A correlation in the three-state Potts antiferromagnet on the square-centred square–octagon lattice

The infinite square-centred square–octagon lattice has sites A to E in each cell (x,y). The bonds are A–B, A–C, A–D, A–E(0,−1), B–C, B–D(−1,0), B–E, C–D, C–E, D–E and their translates, where a bare letter means cell 0. Each site has one of the colours a, b, c, and δᵢⱼ is 1 for equal colours and 0 otherwise. The Boltzmann weight has a factor (1/3)^δᵢⱼ for each bond. Bound ⟨δᵢⱼ⟩ on sites A and C, averaged over the lattice's symmetries, in any periodic Gibbs state.

Bounds are rounded outwards (lower ones down, upper ones up), and the gaps between them come from the printed numbers.

Averaging over lattice symmetries and permuting the colours keeps a state Gibbs. In a Gibbs state any finite set of free sites has Boltzmann probabilities given its boundary (the Dobrushin–Lanford–Ruelle equations), but the boundary's distribution is unknown. So any quantity's average lies between its least and greatest conditional mean, and terms that average to zero by symmetry may be added to it first. The tables give these conditional means, with one boundary state for each distinct row of means, and in each ⟨X⟩ is the wanted average.

Let site 0 = A be free, with the boundary 1 = B, 2 = C, 3 = D, 4 = E(0,−1). Take X = δ₀₂ and Y = (δ₁₂ + δ₂₃)/2. By symmetry ⟨X⟩ = ⟨Y⟩.
boundary | odds a:b:c | X | Y | X − (1/8)(X − Y) | X − (2/7)(X − Y)
aaaa | 1:81:81 | 1/163 | 1 | 0.130 | 0.290
aaab | 1:9:27 | 1/37 | 1 | 0.149 | 0.305
aaba | 1:9:27 | 1/37 | 1/2 | 0.086 | 0.162
aabb | 1:1:9 | 1/11 | 1/2 | 0.142 | 0.208
aabc | 1:3:3 | 1/7 | 1/2 | 0.188 | 0.245
abaa | 1:9:27 | 9/37 | 0 | 0.213 | 0.174
abab | 1:1:9 | 1/11 | 0 | 7/88 | 0.065
abac | 1:3:3 | 3/7 | 0 | 0.375 | 15/49
abcb | 3:1:3 | 1/7 | 0 | 0.125 | 0.102
X − (1/8)(X − Y) is least at abab, so ⟨X⟩ ≥ 7/88. X − (2/7)(X − Y) is greatest at abac, so ⟨X⟩ ≤ 15/49.

Let site 0 = C be free, with the boundary 1 = A, 2 = B, 3 = D, 4 = E. Take X = (δ₀₁ + δ₀₂ + δ₀₃ + δ₀₄)/4.
boundary | odds a:b:c | X
aaaa | 1:81:81 | 1/163
aaab | 1:9:27 | 3/37
aabb | 1:1:9 | 1/11
aabc | 1:3:3 | 2/7
X is least at aaaa, so ⟨X⟩ ≥ 1/163. X is greatest at aabc, so ⟨X⟩ ≤ 2/7.

Let sites 0 = A and 1 = C be free, with the boundary 2 = B, 3 = D, 4 = E(0,−1), 5 = E. Take X = δ₀₁ and Y = (δ₁₂ + δ₁₃ + δ₁₅)/3. By symmetry ⟨X⟩ = ⟨Y⟩.
boundary | X | Y | X − (6/13)(X − Y)
aaaa | 0.237 | 0.026 | 0.140
aaab | 5/23 | 0.147 | 0.185
aaba | 5/23 | 37/1495 | 0.128
aabb | 7/25 | 173/975 | 983/4225
aabc | 55/397 | 137/1191 | 0.128
abab | 29/111 | 59/333 | 0.222
abac | 1/7 | 1/3 | 0.231
abca | 1/7 | 5/39 | 0.136
X is least at aabc, so ⟨X⟩ ≥ 55/397. X − (6/13)(X − Y) is greatest at aabb, so ⟨X⟩ ≤ 983/4225.

Let sites 0 = A, 1 = C and 2 = E be free, with the boundary 3 = B, 4 = D, 5 = E(0,−1), 6 = A(0,1). Take X = (δ₀₁ + δ₁₂)/2, Y = δ₀₂, V = δ₃₄ and W = (δ₁₃ + δ₁₄)/2. By symmetry ⟨Y⟩ = ⟨V⟩ and ⟨X⟩ = ⟨W⟩.
boundary | X | Y | V | W | X + (1/5)(Y − V) + (9/10)(X − W) | X + (1/8)(Y − V) + (1/3)(X − W)
aaaa | 0.218 | 0.582 | 1 | 0.107 | 0.234 | 0.203
aaab | 0.211 | 0.538 | 1 | 0.101 | 0.218 | 0.190
aabb | 0.17366 | 0.59931 | 1 | 0.09043 | 0.1684 | 0.151
aabc | 0.2367 | 0.3980 | 1 | 0.0989 | 0.240 | 0.207
abaa | 37/199 | 109/199 | 0 | 0.325 | 0.170 | 0.208
abab | 0.18884 | 0.51076 | 0 | 0.32430 | 0.169 | 0.208
abac | 25/133 | 337/931 | 0 | 5/19 | 0.193 | 0.2082
abcc | 1/7 | 19/49 | 0 | 1/5 | 0.169 | 0.172
X + (1/5)(Y − V) + (9/10)(X − W) is least at aabb, so ⟨X⟩ ≥ 0.1684. X + (1/8)(Y − V) + (1/3)(X − W) is greatest at abac, so ⟨X⟩ ≤ 0.2082.

Using every such identity gives a linear program for the boundary states' probabilities. Each row below adds one set of free sites, which replaces any that it contains. Gaps are relative to |⟨δᵢⱼ⟩ − 1/3|, the distance from random states, which is 0.136 at the last row's midpoint.
region added | unknowns | ⟨δᵢⱼ⟩ ≥ | ⟨δᵢⱼ⟩ ≤ | gap | time
each single site | 16 | 0.083 | 0.271 | 138% | <0.01 s
A, C | 10 | 0.144 | 0.230 | 63% | <0.01 s
A, B | 35 | 0.168 | 0.230 | 46% | 0.01 s
E(0,−1), A | 79 | 0.168 | 0.230 | 46% | 0.02 s
A, C, E | 77 | 0.172 | 0.207 | 26% | 0.02 s
A, B, C | 62 | 0.172 | 0.207 | 26% | 0.02 s
A, B, C, D | 54 | 0.172 | 0.204 | 24% | 0.01 s
A, B, C, D, E | 50 | 0.172 | 0.204 | 24% | <0.01 s
A, C, E, A(0,1), C(0,1), E(0,1) | 50 | 0.190 | 0.201 | 8.1% | 0.3 s
A, B, C, D, E, A(0,1), C(0,1) | 114 | 0.1946 | 0.1998 | 3.8% | 3 s

In row 8, the range is [0.172, 0.204] from one region and its own symmetries alone, the same with identities between single sites and the same with those between pairs. With the weight (1/3)^(δᵢⱼ) changed to w^(δᵢⱼ), row 8 gives [0.048, 0.158] at w = 1/8, [0.100, 0.176] at w = 1/5, [0.225, 0.237] at w = 1/2 and [0.263, 0.267] at w = 2/3.